CO¹³⁺ at a bond length of 0.1 in a magnetic field of 30: finding a lower bound with a short, complete proof

An electron moves around two fixed nuclei on the z axis: A, of charge 8, at z = −0.05, and B, of charge 6, at z = 0.05. Its distances are a from A, b from B and ρ from the axis. A magnetic field of strength 30 is parallel to z. In the symmetric gauge, and with spin left out, it adds 30²/8 times the squared distance from the axis. E is the lowest level with angular momentum 0 about the z axis. In atomic units, without the constant Coulomb energy between A and B,
  H = −∇²/2 + V, with V = −8/a − 6/b + 225ρ²/2.
A large variational calculation gives a computed E, which guides the searches but is not used in the proofs. The task is to prove a lower bound without a basis set, and to find an upper bound.

Use the prolate spheroidal coordinates λ = 10(a + b) and μ = 10(a − b), and let p = λ² − μ², so that λ ≥ 1, −1 ≤ μ ≤ 1 and V = 9(1 − μ²)(λ² − 1)/32 − 280λ/p + 40μ/p. The lowest state is unique and has no nodes, so it is a function of λ and μ. With Δ = ∇²,
  |∇λ|² = 400(λ² − 1)/p, |∇μ|² = 400(1 − μ²)/p, ∇λ·∇μ = 0, Δλ = 800λ/p, Δμ = −800μ/p.

The local energy of φ = exp(−S) is
  W = Hφ/φ = V + ΔS/2 − |∇S|²/2.
For any state ψ of this form, integration by parts gives ⟨ψ|H − W|ψ⟩ = ∫|∇ψ − ψ∇φ/φ|²/2 ≥ 0, so E ≥ inf W (Barta's inequality). Here S must be finite inside the region. It may have cusps, but no kink across a surface, which would add a delta function to W. To be checked by hand, the proof must be short, so allow at most 30 terms in the numerator of W minus a constant, as one fraction in λ and μ. Limits are for ε → 0⁺. Proved bounds are rounded outwards, the window comes from the printed bounds, and its percentage is rounded up.

A beam search adds simple terms to S one at a time, within that limit, with constants sized from the variational calculation. At each step it keeps up to three forms of S, judged by their gap to the computed E and the length of the numerator, and in all it tries about 250. The steps below retrace the start of the winning form, and show in hindsight that all but the last fall short of the final bound. Each new term is compared with others that are picked afterwards, from those that do clearly worse, or from the best few of those that are too long for the search.

Start with S = αλ + βμ, for which
  W = −200α²(λ² − 1)/p − 200β²(1 − μ²)/p + 9(1 − μ²)(λ² − 1)/32 + 40(10α − 7)λ/p + 40(1 − 10β)μ/p.
A search over simple configurations finds a few that bound inf W from above.
  At λ = 1, μ = ε − 1 (at A), εW tends to C₁ = 200α + 200β − 160, which must not be negative.
  At λ = 1 + ε, μ = 1 (at B), εW tends to C₂ = 200α − 200β − 120, which must not be negative.
  At λ = 3, μ = 1 (on the axis, 0.10 from B), W is W₁ = −200α² + 150α − 50β − 100.
So inf W ≤ W₁ + C₁/2 + C₂/4 = −200α² + 300α − 210 = −195/2 − 25(4α − 3)²/2. Whatever the coefficients, that is at most −97.

Some candidates for a term γf, with all the coefficients optimized (computed):
  f | terms in the numerator | best γ | inf W
  μ² | 10 | −0.071 | −81.0
  λμ⁴ | 16 | −0.020 | −86.6
  (1 − μ²)(λ² − 1)/(20 + λ²) | 39 | no gain (meaning under about 1% of what is left to gain)
  1/λ | 12 | no gain
  μ/(1 + λ) | 26 | no gain
The winning form has f = μ², for which Δf = 800(1 − 3μ²)/p, so that S = αλ + βμ + γμ².
The winning form has three more terms, ln(1 + λ), λ(1 − μ²)(λ² − 1)/(1 + λ) and μ³, which raise inf W to about −78.17 (computed). But no short proof is found beyond this step, so stop here.
This step's optimum has α ≈ 0.605, β ≈ 0.107 and γ ≈ −0.0710. To leave room to round the coefficients, aim for E ≥ −81.4. No short proof of that is found, so settle for E ≥ −82. The best bound proved along the way is E ≥ −78.7, with S = 127λ/200 + 21μ/200 − 13μ²/200 − 47 ln(1 + λ)/400 + λ(1 − μ²)(λ² − 1)/(400(1 + λ)), but its proof is not short enough to check by hand.

Round the coefficients to fractions one at a time, optimizing the rest again. Repeat with larger denominators, and keep the shortest proof found. With S = 3λ/5 + μ/10 − μ²/15,
  ∂S/∂λ = 3/5
  ∂S/∂μ = 1/10 − 2μ/15
  ΔS = −80(2 − 18λ + 3μ − 6μ²)/(3p)
Multiply W + 82 by D = 288(λ² − μ²), which is positive, one part at a time:
  D(V + 82) = −80640λ + 11520μ + 23535λ² − 23535μ² + 81λ⁴ − 81μ⁴ − 81λ⁴μ² + 81λ²μ⁴
  DΔS/2 = −7680 + 69120λ − 11520μ + 23040μ²
  D|∇S|²/2 = 20736(λ² − 1) + 64(1 − μ²)(3 − 4μ)²
    = −20160 − 1536μ + 20736λ² + 448μ² + 1536μ³ − 1024μ⁴
  N = D(W + 82) = 12480 − 11520λ + 1536μ + 2799λ² − 943μ² − 1536μ³ + 81λ⁴ + 943μ⁴ − 81λ⁴μ² + 81λ²μ⁴
Put λ = 1 + w and μ = 2v − 1, with 0 ≤ v ≤ 1 and w ≥ 0. Then
  N = 3840 − 10240v − 5760w + 38912v² + 2880w² − 45056v³ + 2592v²w + 1296vw² + 16384v⁴ − 5184v³w + 1296vw³ + 2592v⁴w − 2592v³w² − 1296v²w³ + 324vw⁴ + 1296v⁴w² − 324v²w⁴
    = 368(1 − 6v)²(1 − v)² + 2880(1 − w)² + 266(1 − 6v)²(1 − v) + 108vw²(1 − v)(8 + 4v + 12w + 3w²) + 2592v²w(1 − v)² + 4v²(1 − v)³(109 + 108w²) + 432vw²(1 − v²)² + 326(1 − v)⁵ + 198v⁴ + 762v⁵
In the final forms, every term is a product of squares and of factors that are nonnegative in the allowed ranges, so W ≥ −82 everywhere, and E ≥ −82.

For an upper bound, try ψ = P exp(−S), with S = αλ and P a polynomial. With the parameters optimized (computed), a constant polynomial gives −77.14.
For one more term in it, 11 candidates are tried. The best, and a few of those that do clearly worse, would give:
  μ: −77.53
  μ³: −77.32
  μ²: −77.29
Keep μ.

Take S = 3λ/5 and P = 8 − μ. By the variational principle E ≤ ⟨WP² + |∇P|²/2⟩/⟨P²⟩, where ⟨X⟩ is the mean of X with weight exp(−2S). Here
  W = V + ΔS/2 − |∇S|²/2 = 72/p − 9/32 − 40λ/p + 40μ/p − 72λ²/p + 9λ²/32 + 9μ²/32 − 9λ²μ²/32
  P² = 64 − 16μ + μ²
  |∇P|²/2 = 200(1 − μ²)/p
The volume element is proportional to λ² − μ², with μ from −1 to 1 and λ from 1 to ∞. Every integrand is then a polynomial times exp(−kλ), and the integrals Aₙ of λⁿ exp(−kλ) obey Aₙ = A₀ + nAₙ₋₁/k.
With the exact means, ⟨P²⟩ ≈ 64.309 and ⟨WP² + |∇P|²/2⟩ ≈ −4983.1, which proves E ≤ −77.48.

Together, −82 ≤ E ≤ −77.48, a window of 4.52. The continuum starts at 15, so the state is bound, and the window is at most 4.9% of its binding energy.